Local-energy lower bounds in the singlet M = 0⁺ sector of charges −1, −1, +1 with masses 1, 1, 3 in a plane

Particles 1, 2 and 3 have charges −1, −1, +1 and masses 1, 1, 3, and move in a continuous plane, with 1/r potentials. The first two are identical, with spin ½. With ħ = 1,
H = p₁²/2 + p₂²/2 + p₃²/6 − 1/r₁ − 1/r₂ + 1/r₁₂,
where r₁ and r₂ are measured from particle 3 and p₃ = −p₁ − p₂.
The singlet M = 0⁺ sector has angular momentum 0, even parity under reflection and symmetry in the positions of 1 and 2. Its continuum starts at E∞ = −1.5, the 1s energy of the pair (1, 3), whose reduced mass is 0.75. Bound the bottom E₁ of its spectrum from below without knowing any higher level, with gaps relative to |E∞|.

Bounds and the final range are rounded outwards (lower ends down, upper ends up). Gaps come from the printed numbers.

Barta's inequality. Take φ = exp(−S), which needn't be normalizable. Writing ψ = φf gives ⟨H⟩ = ∫ |φ|² Σᵢ|∇ᵢf|²/(2mᵢ) + ⟨Hφ/φ⟩, so E₁ is at least the infimum of the local energy Hφ/φ = V + Σᵢ(ΔᵢS − |∇ᵢS|²)/(2mᵢ). The poles of the potential V cancel if S's slope in each distance is exactly that pair's reduced mass times its attraction, divided by ½ (in a plane), here 0.75 × 1/0.5 and −0.5 × 1/0.5. That gives S₀ = 1.5r₁ + 1.5r₂ − r₁₂ and, with θᵢ the angle at particle i,
Hφ/φ = −4 + 1.5 cos θ₁ + 1.5 cos θ₂ − 0.75 cos θ₃.
This is least on a straight line, since a stationary triangle would need all three cosines' coefficients to share a strict sign. With particle 1, 2 or 3 in the middle it is −4.75, −4.75 or −0.25, so E₁ ≥ −4.75. Dropping the repulsion and p₃² gives −4, which is better. From above, 154 Hylleraas terms give E₁ ≤ −1.6706.

Cubic corrections. Take S = S₀ + P/(ℓ² + r₁² + r₂²) with ℓ = 1, where the cubic P leaves those slopes unchanged wherever two particles meet. Hφ/φ is concave in P, so the best P solves a convex problem. Its terms were dropped one at a time, always the one least missed on a sample of triangles. The table admits them in the reverse order, and gives the best bound so far:
term added | E₁ ≥ | gap/|E∞|
r₁₂² | −4.75 | 2.1
(r₁ + r₂)(r₁r₂ − r₁₂²) | −3.75 | 1.4
(r₁³ + r₂³) | −3.16 | 0.99
[r₁r₂(r₁ + r₂ − r₁₂) + r₁₂(r₁² + r₂²)/2] | −3.16 | 0.99
r₁₂³ | −2.87 | 0.80
(r₁² + r₂²) | −2.79 | 0.75
With all the terms, ℓ = 0.2 gives −3.47, ℓ = 0.5 gives −3.08 and ℓ = 3 gives −3.03.

Certificates. Clearing denominators turns Hφ/φ − E into a polynomial of degree 11, and its Bernstein coefficients are checked to be nonnegative on boxes of size and shape that cover all triangles, however large. With P's coefficients rounded, which can cost a little,
P = 0.69r₁₂² − 0.44(r₁ + r₂)(r₁r₂ − r₁₂²) proves E₁ ≥ −3.77;
P = 0.59r₁₂² − 0.49(r₁³ + r₂³) − 0.24(r₁ + r₂)(r₁r₂ − r₁₂²) proves E₁ ≥ −3.17;
P = 0.45(r₁² + r₂²) + 0.5r₁₂² − (r₁³ + r₂³) − 0.4r₁₂³ − 0.68(r₁ + r₂)(r₁r₂ − r₁₂²) + 0.75[r₁r₂(r₁ + r₂ − r₁₂) + r₁₂(r₁² + r₂²)/2] proves E₁ ≥ −2.79. On a few triangles, the local energy of S₀ compares as follows with that for the last P, whose three parts use the unrounded slopes:
r₁, r₂, r₁₂ | Hφ/φ for S₀ | S's three slopes | V | terms linear in S | quadratic term | Hφ/φ
0.3, 0.6, 0.3 | −4.8 | 1.51, 1.20, −0.591 | −1.7 | 2.8 | −3.6 | −2.5
0.3, 0.6, 0.6 | −2.5 | 1.52, 1.24, −0.354 | −3.33 | 3.60 | −2.33 | −2.06
0.3, 0.6, 0.9 | −0.3 | 1.60, 1.32, −0.267 | −3.9 | 4.1 | −1.5 | −1.3
0.3, 1.5, 1.2 | −4.8 | 1.53, 0.481, −0.117 | −3.2 | 3.4 | −2.1 | −1.9
0.6, 0.9, 1.2 | −1.5 | 1.34, 0.926, −0.0997 | −1.9 | 0.8 | −1.5 | −2.6
0.9, 1.2, 1.5 | −1.9 | 1.15, 0.743, −0.0407 | −1.3 | 0.2 | −1.2 | −2.3

What holds the cubic bound down at ℓ = 1. The dual optimum (uncertified) is a distribution over the triangles where Hφ/φ is least, here with r₁ ≤ r₂. Each row merges nearby triangles and shows the heaviest:
weight | r₁, r₂, r₁₂
43% | 0.75, 0.75, 1.32
30% | infinitely large, as 1.00 : 1.00 : ≈ 0 (flat)
18% | ≈ 0, 0.741, 0.741 (flat)
9% | 0.381, 0.381, ≈ 0 (flat)
< 1% | all others

Higher degrees. Take S = S₀ + P/(ℓ² + r₁² + r₂²)ⁿ, with P of degree 2n + 1 and ℓ from a coarse scan:
n | coefficients | ℓ | E₁ ≥ | gap/|E∞| | seconds
1 | 6 | 1 | −2.79 | 0.75 | 0.5
2 | 23 | 1 | −1.884 | 0.14 | 2
3 | 55 | 1 | −1.7218 | 0.034 | 10
4 | 106 | 0.7 | −1.6883 | 0.012 | 50
So −1.6883 ≤ E₁ ≤ −1.6706. The binding energy lies between 0.1706 and 0.1883.